N-representability conditions along a potential curve: starting from 6 electrons in 5 orbitals of disulfane with its S2–H4 bond stretched to 1.50 Å

We compare three geometries.
A. Disulfane (H₂S₂, SMILES SS, with its heavy atoms numbered from the left), with its S2–H4 bond stretched from 1.34 to 1.50 Å. Bond lengths in Å: S1–S2 2.04.
B. Disulfane, with its S2–H4 bond stretched from 1.34 to 1.75 Å. Bond lengths in Å: S1–S2 2.04.
C. Disulfane, with its S2–H4 bond stretched from 1.34 to 2.85 Å. Bond lengths in Å: S1–S2 2.05.

We keep 6 electrons in 5 atom-centred combinations of RHF/def2-SVP orbitals, and freeze the other 28. They are 1 = sp(S2→H4), 2 = s(H4), 3 = sp(S1→S2), 4 = sp(S2→S1), 5 = p(S2). At C, 1 = p(S2→H4).

H = Σ h_pq E_pq + ½ Σ (pq|rs)(E_pq E_rs − δ_qr E_ps), where E_pq = a_p†a_q + b_p†b_q, and a and b annihilate up and down electrons. Our bounds are for this finite model, defined by these rounded integrals, with h_pq = h_qp, (pq|rs) = (qp|rs) = (rs|pq) and all others zero. Repulsion integrals under 3 were replaced by their mean field. All energies are in millihartree. H leaves out the nuclear repulsion and the frozen electrons' energy, which change with the geometry, so only the gaps can be compared between geometries. Each integral is given at A/B/C.
h11 = −2541/−2430/−2150, h22 = −2056/−1889/−1409, h33 = −1997/−1980/−1958, h44 = −2560/−2522/−2411, h55 = −2342/−2301/−2198, h12 = −294/−184/−20, h13 = −38/−27/−5, h14 = −146/−114/−26, h15 = 1/1/1, h23 = −9/−6/−1, h24 = −22/−12/4, h25 = 1/1/1, h34 = −370/−371/−369, h45 = −1/−1/−1
(11|11) = 581/542/454, (11|22) = 398/346/210, (11|33) = 280/278/277, (11|44) = 475/463/434, (11|55) = 451/439/411, (22|22) = 750/705/581, (22|33) = 213/201/164, (22|44) = 300/270/185, (22|55) = 298/268/183, (33|33) = 571/571/574, (33|44) = 362/362/362, (33|55) = 280/281/282, (44|44) = 570/571/569, (44|55) = 448/449/451, (55|55) = 471/472/476
(12|12) = 14/11/4, (14|14) = 44/40/32, (15|15) = 39/34/26, (24|24) = 3/0/0, (25|25) = 3/0/0, (34|34) = 18/19/19, (35|35) = 4/4/4, (45|45) = 38/38/38
(11|12) = 20/9/−4, (11|14) = 22/19/6, (11|34) = 9/9/9, (22|12) = 26/14/0, (22|13) = 3/4/3, (22|14) = 18/15/6, (22|23) = 0/3/4, (22|34) = 6/5/3, (33|12) = 0/−4/−11, (33|13) = −3/−4/−4, (33|14) = 18/13/0, (33|23) = −7/−7/−5, (33|34) = 36/36/37, (44|12) = −4/−7/−8, (44|14) = 23/17/4, (44|23) = −4/−4/0, (44|34) = 36/36/36, (55|12) = 0/−4/−6, (55|14) = 9/6/0, (55|34) = 12/12/12
(12|14) = 6/5/0, (14|34) = 7/5/0, (15|45) = 10/8/0, (35|45) = 3/3/3

We want one set of conditions that bounds the energy E of the lowest singlet well at all three geometries. Which are needed where? The variational 2-RDM (two-electron reduced density matrix) lower bound, or bootstrap, is a semidefinite program. Its unknowns are the one- and two-body moments (expectation values), and it minimizes ⟨H⟩ under conditions that the true state meets. The moments that it finds, the minimizer, need not be those of any state. They can be taken real, and averaged over spin rotations. We start with the sum rules ⟨N⟩ = 6, ⟨E_pq N⟩ = 6⟨E_pq⟩ and ⟨S²⟩ = 0, and with ⟨O†O⟩ ≥ 0 for every O that removes two electrons (the P condition), adds two (Q) or moves one (G). At each step we try further conditions, going on to larger ones, up to a limit, if none gains much. We shortlist them by their results, and from that list keep the cheapest that lowers the largest gap at least three quarters as much as the best.

For orbital 1, say, α1 = a1†a1, β1 = b1†b1, α1′ = 1 − α1, n1 = E11, m1 = 2 − n1, q1 = n1 − 1, S1 is its spin, and z1 and s1 project on zero and single occupation. Numbers are computed in floating point unless they are called proved. Proved bounds are rounded outwards. Unproved energies and gains can be off by 1 in their last digit, as we round them so that they add up. Working uses the printed numbers, an expectation value given without working uses the unrounded moments, and a 0 may be a small number rounded.

The upper bounds come from trial states. Their main configurations are given as the number of electrons in each orbital, with their weights rounded down.
At A, the lowest singlet eigenvector is at −9402.204, with 11112 35.7%, 20112 13.7%, 11022 12.6%, 11202 12.4%, 02112 8.8%, 20202 5.4%.
At B, the lowest singlet eigenvector is at −9003.505, with 11112 38.7%, 11022 13.8%, 11202 13.4%, 20112 11.9%, 02112 7.5%, 20202 4.8%.
At C, the lowest singlet eigenvector is at −8162.047, with 11112 53.0%, 11202 19.4%, 11022 17.9%, 20112 3.1%, 02112 2.1%, 20202 1.5%.

Step 1. P, Q and G leave gaps of 0.903, 1.063 and 1.559.

We look at A. We show a few of the moments, rounded, in units of 10⁻⁴. We mostly pick ones that differ a lot from the trial state's, or that a test below depends on.
moment | meaning | trial state | minimizer
S1·S2 | spin correlation of sp(S2→H4) and s(H4) | −4567 | −4581
S1·S3 | spin correlation of sp(S2→H4) and sp(S1→S2) | −104 | −159
S1·S4 | spin correlation of sp(S2→H4) and sp(S2→S1) | 92 | 151
S2·S3 | spin correlation of s(H4) and sp(S1→S2) | 81 | 137
S2·S4 | spin correlation of s(H4) and sp(S2→S1) | −108 | −163
E15² | a pair from p(S2) to sp(S2→H4) | −134 | −189
E45² | a pair from p(S2) to sp(S2→S1) | −197 | −244
Against the trial state, the minimizer changes the terms of H that move no electrons by −1.51. Among the others, it saves most on moving a pair from p(S2) to sp(S2→H4) (−0.21), then a pair from p(S2) to sp(S2→S1) (−0.18), then a pair from sp(S2→H4) to sp(S2→S1) (−0.13).

To find the numbered tests, we scan thousands of simple inequalities at the minimizer, and pick a few that it breaks, favouring short ones with a large estimated gain.

Erdahl's T2 condition is ⟨O†O + OO†⟩ ≥ 0 for any sum O of products of a creator followed by two annihilators. The three-body terms cancel.
(1) This tests the amplitude for moving an electron from s(H4) to sp(S2→S1) with the T2 operators u = b1†a1a2, v = b2†a2a4 and w = b4†a2a4, writing (u,v) for ⟨u†v + vu†⟩.
(u,u) = ⟨α1β1′α2 + α1′β1α2′⟩ = ⟨½ s1 + ⅔ S1·S2⟩ = ½(6119) + ⅔(−4581) = 5.5
(v,v) = ⟨α2β2′α4 + α2′β2α4′⟩ = ⟨½ s2 + ⅔ S2·S4⟩ = ½(6143) + ⅔(−163) ≈ 2963
(w,w) = ⟨α2α4β4′ + α2′α4′β4⟩ = ⟨½ s4 + ⅔ S2·S4⟩ = ½(5864) + ⅔(−163) ≈ 2823
(u,v) = ⟨a4†b1†b2a1⟩ = ⟨⅙ E42 + ⅙ E42q1 + ⅓ E12E41⟩ = ⅙(−158) + ⅙(−303) + ⅓(621) ≈ 130
(u,w) = ⟨a1†b4†b1a4⟩ = ⟨−⅔ S1·S4⟩ = −⅔(151) ≈ −101
(v,w) = ⟨b4†b2 − b4†b2α2 − b4†b2α4⟩ = ⟨−½ E42n4 + ½ E42m2⟩ = −½(−13) + ½(−98) = −42.5
For O = 20u − v + w, (O,O) = 400(5.5) + 2963 + 2823 − 40(130) + 40(−101) − 2(−42.5) = −1169, which is impossible. The trial state gives 1644.

We look at B.
moment | meaning | trial state | minimizer
S1·S2 | spin correlation of sp(S2→H4) and s(H4) | −4950 | −4963
S1·S3 | spin correlation of sp(S2→H4) and sp(S1→S2) | −132 | −205
S1·S4 | spin correlation of sp(S2→H4) and sp(S2→S1) | 120 | 200
S2·S3 | spin correlation of s(H4) and sp(S1→S2) | 106 | 182
E45² | a pair from p(S2) to sp(S2→S1) | −200 | −285
Against the trial state, the minimizer changes the terms of H that move no electrons by −1.77. Among the others, it saves most on moving a pair from p(S2) to sp(S2→S1) (−0.32), then a pair from p(S2) to sp(S2→H4) (−0.24), then a pair from sp(S2→H4) to sp(S2→S1) (−0.10).

(2) This tests the amplitude for moving an electron from s(H4) to sp(S2→S1) with the T2 operators u = b1†a1a2, v = b3†a3a4 and w = b3†a2a3.
(u,u) = ⟨α1β1′α2 + α1′β1α2′⟩ = ⟨½ s1 + ⅔ S1·S2⟩ = ½(6624) + ⅔(−4963) ≈ 3.3
(v,v) = ⟨α3β3′α4 + α3′β3α4′⟩ = ⟨½ s3 + ⅔ S3·S4⟩ = ½(5871) + ⅔(−4380) = 15.5
(w,w) = ⟨α2α3β3′ + α2′α3′β3⟩ = ⟨½ s3 + ⅔ S2·S3⟩ = ½(5871) + ⅔(182) ≈ 3057
(u,v) = 0
(u,w) = ⟨a1†b3†b1a3⟩ = ⟨−⅔ S1·S3⟩ = −⅔(−205) ≈ 137
(v,w) = ⟨−a4†a2α3 + a4†a2β3⟩ = ⟨⅙ E42 + ⅙ E42q3 + ⅓ E32E43⟩ = ⅙(−155) + ⅙(215) + ⅓(−516) = −162
For O = 14u − 8v − w, (O,O) = 196(3.3) + 64(15.5) + 3057 − 224(0) − 28(137) + 16(−162) ≈ −1732, which is impossible. The trial state gives 394.

We look at C.
moment | meaning | trial state | minimizer
S1·S4 | spin correlation of p(S2→H4) and sp(S2→S1) | 225 | 356
S2·S3 | spin correlation of s(H4) and sp(S1→S2) | 220 | 343
S2·S4 | spin correlation of s(H4) and sp(S2→S1) | −243 | −369
S3·S4 | spin correlation of sp(S1→S2) and sp(S2→S1) | −4369 | −4407
E45² | a pair from p(S2) to sp(S2→S1) | −224 | −395
Against the trial state, the minimizer changes the terms of H that move no electrons by −1.93. Among the others, it saves most on moving a pair from p(S2) to sp(S2→S1) (−0.65).

(3) This tests the amplitude for moving an electron from p(S2→H4) to sp(S2→S1) with the T2 operators u = E14a3, v = E13a4 and w = n2a3.
(u,u) = ⟨½ − ½ q1q3 − ½ q1q4 + ½ q3q4 − 2 S1·S4⟩ = 2237
(v,v) = ⟨½ − ½ q1q3 − ½ q1q4 + ½ q3q4 − 2 S1·S3⟩ = 3668
(w,w) = ⟨2 + 2 q2 − s2⟩ = 10585
(u,v) = ⟨−¼ + ¼ q1q3 + ¼ q1q4 − ¼ q3q4 + S1·S3 + S1·S4 − S3·S4⟩ = 2929
(u,w) = ⟨E41 + E41q2⟩ = 345
(v,w) = ⟨−½ E41 − ½ E41q2⟩ = −173
For O = 15u − 12v − w, (O,O) = 225(2237) + 144(3668) + 10585 − 360(2929) − 30(345) + 24(−173) = −26840, which is impossible. The trial state gives 10065.

(4) This tests the amplitude for moving an electron from p(S2→H4) to sp(S1→S2) with the T2 operators u = b4†a3a4, v = b2†a1a2 and w = b2†a2a3.
(u,u) = ⟨α3α4β4′ + α3′α4′β4⟩ = ⟨½ s4 + ⅔ S3·S4⟩ = ½(5889) + ⅔(−4407) = 6.5
(v,v) = ⟨α1α2β2′ + α1′α2′β2⟩ = ⟨½ s2 + ⅔ S1·S2⟩ = ½(9071) + ⅔(−6769) ≈ 22.8
(w,w) = ⟨α2β2′α3 + α2′β2α3′⟩ = ⟨½ s2 + ⅔ S2·S3⟩ = ½(9071) + ⅔(343) ≈ 4764
(u,v) = 0
(u,w) = ⟨a2†b4†b2a4⟩ = ⟨−⅔ S2·S4⟩ = −⅔(−369) = 246
(v,w) = ⟨−a3†a1α2 + a3†a1β2⟩ = ⟨⅙ E31 + ⅙ E31q2 + ⅓ E21E32⟩ = ⅙(26) + ⅙(13) + ⅓(−512) ≈ −164
For O = 16u − 5v − w, (O,O) = 256(6.5) + 25(22.8) + 4764 − 160(0) − 32(246) + 10(−164) = −2514, which is impossible. The trial state gives 1263.

T1 is like T2, but for products of three annihilators. Braces limit O to some orbitals. Three sets in braces give the orbitals for each of O's three factors. Doublet or quartet limits O to that spin.
A condition's cost is its number of Lagrange multipliers: one for an equation or inequality, and r(r + 1)/2 for each spin block with r rows, which makes 1000 for P, Q and G. Its gain is the rise in the bound when we add it and solve again.
To search for good orbitals for a type of condition, we estimate the gains of many choices at one geometry, solve with up to three of the most promising, and list the best at that geometry. Other candidates may just take the orbitals of a numbered test. In all we solve with 18 conditions, and list 11.
condition | cost | gain at A | gain at B | gain at C | largest gap
T1 on {1,2,4} | 37 | 0.011 | 0.023 | 0.007 | 1.552
T1 on {2,3,4} | 37 | 0.000 | 0.010 | 0.165 | 1.394
T1 on {2,4}{2,4}{1,2,3} | 58 | 0.148 | 0.165 | 0.253 | 1.306
(1) for every choice of orbitals | 60 | 0.069 | 0.150 | 0.186 | 1.373
T2 on {1,2,4}†{2}{1,4} | 99 | 0.137 | 0.216 | 0.239 | 1.320
T2 on {1,3,4}†{1}{3,4} | 99 | 0.004 | 0.060 | 0.703 | 1.003
doublet T1 on {3,4}{1,3,4}{2,3,4} | 105 | 0.097 | 0.177 | 0.598 | 0.961
T1 on {3,4}{1,3,4}{2,3,4} | 115 | 0.097 | 0.177 | 0.598 | 0.961
(4) for every choice of orbitals | 120 | 0.008 | 0.127 | 0.352 | 1.207
(3) for every choice of orbitals | 120 | 0.000 | 0.000 | 0.327 | 1.232
T2 on {1,3}†{1,3}{2,4} | 172 | 0.358 | 0.428 | 0.703 | 0.856
We keep T2 on {1,3,4}†{1}{3,4}, and the gaps become 0.899, 1.003 and 0.856.

Step 2. The largest gap is at B.
moment | meaning | trial state | minimizer
S1·S2 | spin correlation of sp(S2→H4) and s(H4) | −4950 | −4959
S1·S3 | spin correlation of sp(S2→H4) and sp(S1→S2) | −132 | −193
S1·S4 | spin correlation of sp(S2→H4) and sp(S2→S1) | 120 | 185
S2·S3 | spin correlation of s(H4) and sp(S1→S2) | 106 | 169
E45² | a pair from p(S2) to sp(S2→S1) | −200 | −274

(5) This tests the amplitude for moving two electrons from s(H4) to sp(S2→H4) and sp(S1→S2) with the T2 operators u = b1†a1a2, v = b2†a1a3 and w = b3†a2a3.
(u,u) = ⟨α1β1′α2 + α1′β1α2′⟩ = ⟨½ s1 + ⅔ S1·S2⟩ = ½(6623) + ⅔(−4959) = 5.5
(v,v) = ⟨α1β2′α3 + α1′β2α3′⟩ = ⟨¼ − ¼ q1q2 + ¼ q1q3 − ¼ q2q3 + ⅓ S1·S2 + ⅓ S1·S3 + ⅓ S2·S3⟩ = 2500 − ¼(−3334) + ¼(246) − ¼(−259) + ⅓(−4959) + ⅓(−193) + ⅓(169) ≈ 1799
(w,w) = ⟨α2α3β3′ + α2′α3′β3⟩ = ⟨½ s3 + ⅔ S2·S3⟩ = ½(5864) + ⅔(169) ≈ 3045
(u,v) = ⟨−a3†b1†b2a2⟩ = ⟨−½ E12E32⟩ = −½(−194) = 97
(u,w) = ⟨a1†b3†b1a3⟩ = ⟨−⅔ S1·S3⟩ = −⅔(−193) ≈ 129
(v,w) = ⟨−a1†b3†b2a2⟩ = ⟨−½ E12E32⟩ = −½(−194) = 97
For O = 20u − v − w, (O,O) = 400(5.5) + 1799 + 3045 − 40(97) − 40(129) + 2(97) = −1802, which is impossible. The trial state gives 1247. Mixing in 1802/3049 ≈ 59% of the trial state would repair it, so alone it can close at most that much of the gap.

We solve with 8 conditions, and list 6.
condition | cost | gain at A | gain at B | gain at C | largest gap
(5) alone | 1 | 0.065 | 0.143 | 0.001 | 0.860
(5) with any coefficients | 6 | 0.128 | 0.164 | 0.012 | 0.844
quartet T2 on {1,3,4}†{1,4}{2,4} | 45 | 0.267 | 0.297 | 0.038 | 0.818
T1 on {2,3}{1,3,4}{2,3,4} | 146 | 0.274 | 0.283 | 0.101 | 0.755
doublet T1 on {1,2,3}{1,2,3}{2,3,4} | 153 | 0.263 | 0.268 | 0.064 | 0.792
T1 on {2,4}{1,2,3}{1,3,4} | 181 | 0.283 | 0.311 | 0.117 | 0.739
We keep T1 on {2,3}{1,3,4}{2,3,4}, and the gaps become 0.625, 0.720 and 0.755.

Step 3. The largest gap is at C. The unit is now 10⁻⁵.
moment | meaning | trial state | minimizer
m5 | holes in p(S2) | 150 | 520
z5 | p(S2) empty | 69 | 231
S2·S4 | spin correlation of s(H4) and sp(S2→S1) | −2426 | −2793
S2·S5 | spin correlation of s(H4) and p(S2) | −8 | −103
E45² | a pair from p(S2) to sp(S2→S1) | −2238 | −3435

(6) The spin of s(H4) can couple to p(S2) only while that holds one electron, and S2·S5 is −¾ in a singlet and ¼ in a triplet. So S2·S5 ≥ −¾ s5.
⟨¾ s5 + S2·S5⟩ = ¾(58) + (−103) = −59.5, which is impossible. The trial state gives 1.1.

(7) The spin of p(S2) can't pair fully with s(H4) and sp(S1→S2) at once. They have spin j ≤ 1, and its product with a spin ½ is at least −(j + 1)/2. So S5·(S2 + S3) ≥ −s5.
⟨s5 + S2·S5 + S3·S5⟩ = 58 + (−103) + 9 = −36, which is impossible. The trial state gives 3.1.

We can ask that a few orbitals have a positive reduced density matrix, with only the electron numbers and spins that the other orbitals can complete. Its higher moments are new unknowns, shared with any other condition on those orbitals.
We solve with 14 conditions, and list 6.
condition | cost | gain at A | gain at B | gain at C | largest gap
T2 on {4,5}†{2}{5} | 13 | 0.000 | 0.005 | 0.043 | 0.715
density matrix of {2,5} | 15 | 0.000 | 0.005 | 0.038 | 0.717
(7) for every choice of orbitals | 30 | 0.000 | 0.006 | 0.020 | 0.735
T1 on {3,4}{2,4,5}{3,4,5} | 146 | 0.038 | 0.056 | 0.194 | 0.664
quartet T2 on {1,3,4}†{1,3,4}{2,3,4} | 171 | 0.408 | 0.464 | 0.444 | 0.311
T2 on {1,4}†{1,4}{2,3} | 172 | 0.021 | 0.065 | 0.033 | 0.722
We keep quartet T2 on {1,3,4}†{1,3,4}{2,3,4}, and the gaps become 0.217, 0.256 and 0.311.

Step 4. The largest gap is at C.
moment | meaning | trial state | minimizer
m5 | holes in p(S2) | 150 | 355
q1q3 | excess electrons in p(S2→H4) times excess electrons in sp(S1→S2) | 919 | 1232
S2·S5 | spin correlation of s(H4) and p(S2) | −8 | −83
E21 | an electron from p(S2→H4) to s(H4) | 57462 | 57632
E21q3 | an electron from p(S2→H4) to s(H4), times excess electrons in sp(S1→S2) | 1658 | 2132

(8) This tests the amplitude for moving an electron from p(S2→H4) to sp(S1→S2) with the T2 operators u = b1†a3a4, v = b2†a3a4 and w = b2†a2a4.
(u,u) = ⟨β1′α3α4 + β1α3′α4′⟩ = ⟨¼ − ¼ q1q3 − ¼ q1q4 + ¼ q3q4 + ⅓ S1·S3 + ⅓ S1·S4 + ⅓ S3·S4⟩ = 67
(v,v) = ⟨β2′α3α4 + β2α3′α4′⟩ = ⟨¼ − ¼ q2q3 − ¼ q2q4 + ¼ q3q4 + ⅓ S2·S3 + ⅓ S2·S4 + ⅓ S3·S4⟩ = 23
(w,w) = ⟨α2β2′α4 + α2′β2α4′⟩ = ⟨½ s2 + ⅔ S2·S4⟩ = 43758
(u,v) = ⟨b2†b1 − b2†b1α3 − b2†b1α4⟩ = ⟨−⅙ E21 − ⅓ E21q3 − ⅓ E21q4 − ⅙ E31E23 − ⅙ E41E24⟩ = −25
(u,w) = ⟨−a3†b2†b1a2⟩ = ⟨−⅙ E31 − ⅙ E31q2 − ⅓ E21E32⟩ = 1621
(v,w) = ⟨−a3†a2β2 + a3†a2α4⟩ = ⟨−⅓ E32 + ½ E32m2 + ⅙ E32q4 − ⅙ E42E34⟩ = 371
For O = 20u + 17v − w, (O,O) = 400(67) + 289(23) + 43758 + 680(−25) − 40(1621) − 34(371) = −17249, which is impossible. The trial state gives 11453.

We solve with 19 conditions, and list 9.
condition | cost | gain at A | gain at B | gain at C | largest gap
T1 on {3}{4,5}{1,3,5} | 51 | 0.000 | 0.000 | 0.023 | 0.288
(8) for every choice of orbitals | 120 | 0.000 | 0.000 | 0.005 | 0.306
doublet T1 on {2,5}{1,2,4}{1,2,5} | 136 | 0.053 | 0.058 | 0.028 | 0.283
T2 on {1,2,3,4}†{1,2}{1,2} | 146 | 0.000 | 0.000 | 0.010 | 0.301
T2 on {5}†{3,5}{1,2,4,5} | 148 | 0.004 | 0.014 | 0.003 | 0.308
quartet T2 on {1,2,4}†{1,3,4}{2,3,4} | 171 | 0.097 | 0.098 | 0.050 | 0.261
T1 on {1,3,4,5} | 220 | 0.010 | 0.030 | 0.107 | 0.226
quartet T2 on {1,2,3,4} | 300 | 0.139 | 0.142 | 0.072 | 0.239
T1 on {3,4}{1,3,5}{1,2,3,5} | 396 | 0.012 | 0.028 | 0.102 | 0.228
We keep T1 on {1,3,4,5}, and the gaps become 0.207, 0.226 and 0.204.

Step 5. The largest gap is at B.
moment | meaning | trial state | minimizer
m5 | holes in p(S2) | 166 | 263
S1·S4 | spin correlation of sp(S2→H4) and sp(S2→S1) | 1205 | 1266
S2·S4 | spin correlation of s(H4) and sp(S2→S1) | −1385 | −1453
E45 | an electron from p(S2) to sp(S2→S1) | 385 | 1383
E15² | a pair from p(S2) to sp(S2→H4) | −1155 | −1709

We solve with 15 conditions, and list 6.
condition | cost | gain at A | gain at B | gain at C | largest gap
T2 on {5}†{4,5}{1,2,3,5} | 148 | 0.004 | 0.009 | 0.007 | 0.217
T1 on {1,2,4,5} | 220 | 0.056 | 0.055 | 0.033 | 0.171
T2 on {1,3,4}†{1,2}{1,2,4} | 345 | 0.018 | 0.020 | 0.030 | 0.206
T1 on {1,3}{2,4,5}{1,2,4,5} | 423 | 0.097 | 0.070 | 0.016 | 0.188
quartet T2 on {1,2,4}†{1,3,4,5}{2,3,4,5} | 465 | 0.102 | 0.101 | 0.036 | 0.168
T1 on {1,2}{1,4,5}{2,3,4,5} | 480 | 0.112 | 0.097 | 0.058 | 0.146
We keep T1 on {1,2}{1,4,5}{2,3,4,5}, and the gaps become 0.095, 0.129 and 0.146.

T2′ extends T2 by letting each of its two squares add its own single annihilators, on any of the same orbitals, to O.
The non-parallelity error, the largest gap less the smallest, has gone from 0.656 to 0.051. For comparison, P, Q and G would leave 0.121, 0.187 and 0.383 with all of T1 at a cost of 875, or 0.000, 0.002 and 0.006 with all of T2′ at a cost of 10455.

For the conditions that we kept, the Lagrange multipliers write H as a constant plus terms with nonnegative expectation values (a sum-of-squares certificate, too long to print). Rounding them and the trial states, checking in exact arithmetic and rounding the result outwards proves −9402.299 ≤ E(A) ≤ −9402.203, −9003.635 ≤ E(B) ≤ −9003.505 and −8162.193 ≤ E(C) ≤ −8162.046.
Evaluating the certificate in the trial state shows where the remaining gap at C is, rounded so as to add up: 0.003 in P, 0.038 in Q, 0.060 in G, 0.012 in quartet T2 on {1,3,4}†{1,3,4}{2,3,4}, 0.010 in T1 on {1,3,4,5} and 0.023 in T1 on {1,2}{1,4,5}{2,3,4,5}. The other conditions have under 0.001 each.